Temple and Lehmann bounds for a Coulomb potential with core polarization in the p wave

In the continuum in three dimensions, H = −½∇² + V(r) in atomic units, with V(r) = −1/r − 0.5/(r² + 4)². Bound the lowest level E with ℓ = 1, using N-term polynomials in r times r² e^(−0.5r) or in r² times r² e^(−0.05r²) as reduced radial functions. Errors are relative to the binding energy.

Bounds are rounded outwards (lower ones down, upper ones up), and Temple's parameter ρ is rounded down. Errors and the gap come from the printed numbers.

Temple's bound, E ≥ ⟨H⟩ − σ²/(ρ − ⟨H⟩) with σ² = ⟨H²⟩ − ⟨H⟩², follows from (H − E)(H − ρ) ≥ 0. It needs a ρ above ⟨H⟩ and no higher than the rest of this sector's spectrum. Interval arithmetic shows V ≥ −0.00026 − 1.02/r. That Coulomb potential, a constant plus ½[−b/r] with b = 2.04, adds ½[−b²/(2n + 4)²] to that constant for n nodes. It therefore has its second level at −0.00026 + ½[−(2.04/6)²] ≈ −0.05806, so take ρ = −0.05806. For reference, node counting gives −0.126958830 < E < −0.126958829. The tables give the N-term Ritz upper bound, that state's variance and Temple bound, and Lehmann's lower bound. Brackets give errors from the middle of the node count's interval.

For u = r² e^(−0.5r), Hu/u = −0.125 − 0.5/(4 + r²)². ⟨1/(4 + r²)²⟩ ≈ 0.003834485, so ⟨H⟩ ≈ −0.126917243. The square is 0.015625 + 0.125/(4 + r²)² + 0.25/(4 + r²)⁴, so ⟨H²⟩ ≈ 0.0156250000 + 0.0004793106 + 0.0000131423 ≈ 0.0161174529 and σ² ≈ 9.466×10⁻⁶. Temple subtracts (9.466×10⁻⁶)/0.06886 ≈ 0.0001375.
With u normalized and ru added, the matrices of 1, H and H² are S ≈ [[1, 5], [5, 30]], H ≈ [[−0.126917, −0.630157], [−0.630157, −3.26717]] and G ≈ [[0.0161175, 0.080294], [0.080294, 0.433936]]. From the unrounded entries, Ritz's equation is λ² + 0.154622293λ + 0.00351232569 ≈ 0. Lehmann's bound, the best Temple bound in the span, is the root below ρ of det(G − ρH − λ(H − ρS)), here λ² − 0.0434059883λ − 0.0216313502 ≈ 0.
N | Ritz | its σ² | its Temple bound | Lehmann
1 | −0.126917 (0.033%) | 9.47×10⁻⁶ | −0.127055 (0.076%) | −0.127055 (0.076%)
2 | −0.1269567 (0.0017%) | 9.49×10⁻⁷ | −0.126971 (0.0096%) | −0.1269657 (0.0054%)
3 | −0.12695858 (0.00020%) | 4.37×10⁻⁷ | −0.1269650 (0.0049%) | −0.1269649 (0.0048%)
4 | −0.12695872 (0.000086%) | 5.51×10⁻⁷ | −0.1269668 (0.0063%) | −0.1269644 (0.0044%)
6 | −0.126958749 (0.000063%) | 4.16×10⁻⁷ | −0.1269648 (0.0047%) | −0.1269616 (0.0022%)
8 | −0.126958801 (0.000022%) | 1.36×10⁻⁷ | −0.1269608 (0.0016%) | −0.12695948 (0.00051%)
At N = 8 (2.1 s), the Ritz state's innermost 1% of probability carries 81% of σ², and its outermost 1% carries 1%. The node count's ρ = −0.0561 would take Lehmann's bound to −0.12695944 (0.00048%).

For u = r² e^(−0.05r²), Hu/u = −1/r + 0.25 − 0.005r² − 0.5/(4 + r²)². ⟨1/r⟩ = 2√10/(15√π) ≈ 0.237883, ⟨r²⟩ = 25 and ⟨1/(4 + r²)²⟩ ≈ 0.00294501, so ⟨H⟩ ≈ −0.114356. The square is 1/r² − 0.5/r + 0.0625 + 0.01r − 0.0025r² + 0.000025r⁴ + 1/(r(4 + r²)²) − 0.25/(4 + r²)² + 0.005r²/(4 + r²)² + 0.25/(4 + r²)⁴, so ⟨H²⟩ ≈ 0.06666667 − 0.11894161 + 0.06250000 + 0.04757664 − 0.06250000 + 0.02187500 + 0.00111082 − 0.00073625 + 0.00017326 + 0.00000665 ≈ 0.01773118 and σ² ≈ 0.0046539. Temple subtracts 0.0046539/0.056296 ≈ 0.08267.
Adding r²u gives S ≈ [[1, 25], [25, 875]], H ≈ [[−0.114356, −2.89999], [−2.89999, −71.1928]] and G ≈ [[0.0177312, 0.403748], [0.403748, 11.7122]]. From the unrounded entries, Ritz's equation is λ² + 0.105018λ − 0.00107457 ≈ 0. Lehmann's is λ² + 0.0305871λ − 0.0301601 ≈ 0.
N | Ritz | its σ² | its Temple bound | Lehmann
1 | −0.114 (10%) | 0.00465 | −0.198 (56%) | −0.198 (56%)
2 | −0.114 (10%) | 0.00453 | −0.195 (54%) | −0.190 (50%)
3 | −0.1229 (3.2%) | 0.00315 | −0.172 (35%) | −0.157 (24%)
4 | −0.1231 (3.0%) | 0.00317 | −0.172 (35%) | −0.156 (23%)
6 | −0.1251 (1.5%) | 0.00252 | −0.163 (28%) | −0.145 (14%)
8 | −0.1258 (0.91%) | 0.00208 | −0.157 (24%) | −0.140 (10%)
At N = 8 (2.0 s), the Ritz state's innermost 1% of probability carries 72% of σ², and its outermost 1% carries 2%.

With ρ = −0.05806, the tables give at best −0.12695948 ≤ E ≤ −0.126958801, a gap of 0.00053%.